Grand potential of free fermions on the kagome lattice at T = 1/2

The infinite kagome lattice has sites A, B and C in each cell (r₁,r₂). The bonds are A–B, A–B(−1,0), A–C, A–C(0,−1), B–C, B–C(1,−1) and their translates, where a bare letter means cell 0. Spinless fermions hop with the one-particle matrix h, whose elements are −1 on every bond, at zero chemical potential. With Boltzmann's constant 1, bound W = −T ln 2 − Ω, where Ω is the grand potential per site.

Bounds are rounded outwards (lower ones down, upper ones up), and the gaps between them come from the printed numbers.

Over h's eigenvalues ε, Ω = ⟨ε⟩/2 − T⟨ln 2cosh(ε/2T)⟩. So W is the mean of g(x) = (1/2) ln cosh(√x) over the spectrum of x = h². As a sum of T ln(1 + x/ν²) over Matsubara frequencies ν, g has derivatives of alternating sign. The largest absolute row sum of h is 4, so x ≤ 16.

Summing the squares in a row of hᵏ gives the diagonal of h²ᵏ.
h²: 4×1² = 4; h⁴: 4² + 12×1² = 28; h⁶: 4×7² + 4² + 10×2² + 12×1² = 264; h⁸: 28² + 4×15² + 4×12² + 4×11² + 2×6² + 8×4² + 4×3² + 2×2² + 16×1² = 3004.

For k = 0, 1, …, the moments mₖ = ⟨xᵏ⟩ begin 1, 4, 28, 264, 3004, 37824, 502784, 6901696. The means of (16 − x)xᵏ begin 12, 36, 184, 1220, 10240, 102400.

A Gauss, Radau or Lobatto rule replaces the spectrum by a few weighted nodes with the same moments up to order K, fixing none, one or both ends of x's range as nodes. The others are the roots of a polynomial that is orthogonal under the weight which vanishes at those ends. The rule integrates a Hermite interpolant of g, whose remainder has one sign, so rules with a node at 0 give lower bounds and the others upper bounds.
K = 1: Lobatto gives (3/4) g(0) + (1/4) g(16), so W ≥ 0.413.
   Gauss gives g(4), so W ≤ 0.663.
K = 2: Radau gives (3/7) g(0) + (4/7) g(7), so W ≥ 0.559.
   Radau gives (12/13) g(3) + (1/13) g(16) ≈ 0.494 + 0.127, so W ≤ 0.621.
K = 3: Lobatto gives (57/184) g(0) + (729/1127) g(46/9) + (17/392) g(16) ≈ 0 + 0.5105 + 0.0717, so W ≥ 0.582.
   Gauss, from the roots of 3x² − 38x + 68, gives 0.7793 g((19 − √157)/3) + 0.2207 g((19 + √157)/3) ≈ 0.3223 + 0.2814, so W ≤ 0.604.
K = 4: Radau, from the roots of x² − 17x + 53, gives (13/53) g(0) + 0.6526 g((17 − √77)/2) + 0.10213 g((17 + √77)/2) ≈ 0 + 0.4411 + 0.1480, so W ≥ 0.5891.
   Radau, from the roots of 57x² − 501x + 629, gives 0.61512 g(1.5175) + 0.3542 g(7.272) + (221/7205) g(16) ≈ 0.19081 + 0.35563 + 0.05072, so W ≤ 0.5972.
K = 5: Lobatto, from the roots of 37x² − 530x + 1455, gives 0.22285 g(0) + 0.62972 g(3.7021) + 0.12832 g(10.622) + (187/9788) g(16) ≈ 0 + 0.3942 + 0.1647 + 0.0316, so W ≥ 0.5905.
   Gauss, from the roots of 13x³ − 254x² + 1107x − 748, gives 0.4160 g(0.8254) + 0.50602 g(5.1332) + 0.07800 g(13.58) ≈ 0.0761 + 0.4006 + 0.1167, so W ≤ 0.5934.
K = 6: Radau, from the roots of 187x³ − 4747x² + 34510x − 68705, gives 0.2069 g(0) + 0.5653 g(3.278) + 0.17236 g(7.8748) + 0.05547 g(14.23) ≈ 0 + 0.3233 + 0.1824 + 0.0854, so W ≥ 0.5911.
   Radau, from the roots of 22049x³ − 368485x² + 1329810x − 580975, gives 0.33012 g(0.5056) + 0.55995 g(4.423) + 0.095443 g(11.78) + 0.014489 g(16) ≈ 0.0386 + 0.3989 + 0.1308 + 0.0240, so W ≤ 0.5923.

Gaps are relative to the last row's midpoint, W ≈ 0.592, and some odd K are skipped.
K | W ≥ | W ≤ | gap/W
6 | 0.5911 | 0.5923 | 0.20%
7 | 0.59141 | 0.59186 | 0.076%
8 | 0.59156 | 0.59175 | 0.032%
10 | 0.591644 | 0.591677 | 0.0056%
12 | 0.5916554 | 0.5916613 | 0.0010%
14 | 0.5916578 | 0.5916589 | 0.00019%
15 | 0.59165813 | 0.59165861 | 8.1×10⁻⁵%
These rules and 20 exact moments took 0.1 s. The high-temperature series begins 1 − 7/6 + 44/15 − 12767/1260 ≈ −7.366, with growing terms. At K = 8, knowing only x ≤ 32 gives W ≤ 0.59181, and having no ceiling W ≤ 0.59186, which multiply the gap by 1.3 and 1.6.

Now reverse the hopping's sign on the A–B(−1,0) bonds.
h²: 4×1² = 4; h⁴: 4² + 12×1² = 28; h⁶: 4×7² + 12×1² = 208.
The moments become 1, 4, 28, 208, 1596, 12504, …, first differing at m₃. With the same K for both models, it takes K = 3 to prove that this raises Ω, by W ≤ 0.573 against the old bound, W ≥ 0.582.